Nucleation of superconductivity in a film in a stepped magnetic field

The linearized Ginzburg–Landau operator H = −∂²/∂x² + (−i∂/∂y − A(x))² + V(x) acts in the continuum strip, with ∂ψ/∂x = 0 at x = 0 and ∂ψ/∂x = 0 at x = 1.5. The field B = A′ is 0.5 for 0 < x < 0.5 and 1 for 0.5 < x < 1.5, and A(0) = 0. V is −0.5 for 0.5 < x < 1.5, and otherwise 0. Enclose E, the bottom of the spectrum.

Bounds are rounded outwards (lower ones down, upper ones up), and the least values of G and the parabolas' minima are rounded down. Gaps come from the printed numbers.

Here A = ½x and x − 0.25 in turn. For ψ = e^(iky)f(x), the potential for f is (A − k)² + V, with lowest level E(k).

From above, take f = 55 + 12x − 4x² on 0 < x < 1.5.
x | ∫f² | ∫f′² | ∫Af² | ∫A²f²
0 to 0.5 | 49913/30 | 152/3 | 51353/240 | 121451/3360
0.5 to 1.5 | 58928/15 | 64/3 | 2988 | 90891/35
The best k is ⟨A⟩ ≈ 0.57257, with energy 0.0129 + 0.4708 − 0.3278 − 0.3512 (the last from V), so E ≤ −0.195.

At k = 0.6, for any continuous F, expanding ∫(f′ + Ff)² ≥ 0 bounds E(k) by the least of G = F′ − F² + (A − 0.6)² + V.
x | F | G | least
0 to 0.25 | −0.48x | −0.12 − 0.6x + 0.0196x² | −0.269
0.25 to 0.5 | −0.04 − 0.32x | 0.0384 − 0.6256x + 0.1476x² | −0.238
0.5 to 0.75 | −0.32 + 0.24x | 0.3601 − 1.5464x + 0.9424x² | −0.270
0.75 to 1 | −0.32 + 0.24x | 0.3601 − 1.5464x + 0.9424x² | −0.275
1 to 1.25 | −0.32 + 0.24x | 0.3601 − 1.5464x + 0.9424x² | −0.244
1.25 to 1.5 | −0.12 + 0.08x | 0.2881 − 1.6808x + 0.9936x² | −0.261
The boundary terms have the right sign, as F(0) = 0 ≥ 0 and F(1.5) = 0 ≤ 0, so E(0.6) ≥ −0.275, against an uncertified estimate of −0.198.

A ranges from 0 to 1.25, and beyond those k the potential only rises. In between, E(k) − k² is a minimum of functions linear in k, so it's concave and lies above its chords. Fine step potentials bound E(k) at each node:
k | E(k) ≥ | parabola below E back to the last node (rounded) | its minimum
0 | 0.088 | – | –
0.5 | −0.195 | k² − 1.0660k + 0.0880 | −0.195 at 0.5
0.6 | −0.199 | k² − 1.1400k + 0.1250 | −0.200 at 0.57
1.25 | 0.204 | k² − 1.2300k + 0.1790 | −0.200 at 0.62
The weakest stretch, 0.5 to 0.6, gives E ≥ −0.200.

Finite elements at k = 0.572 give E ≤ −0.199047. Adding nodes where the bound is weakest, with each E(k) bounded to five places:
nodes | weakest k | lower | gap/max abs(B) | seconds
2 | 0.58 | −0.247 | 0.048 | 0.03
4 | 0.57 | −0.19935 | 3.0e-4 | 0.04
5 | 0.57 | −0.199096 | 4.9e-5 | 0.05
With 5 nodes, the parabolas stay above the unrounded upper bound outside [0.5, 0.6], so any minimizing k lies there.

At k = 0.572, ⟨x⟩ ≈ 0.79, ⟨(A − k)²⟩ ≈ 0.142 and E″ ≈ 1.8, and the regions hold 0.29605 and 0.70395 of the state (uncertified). The commutator bound H ≥ B + V ≥ 0.5 is false here, as it omits a boundary term.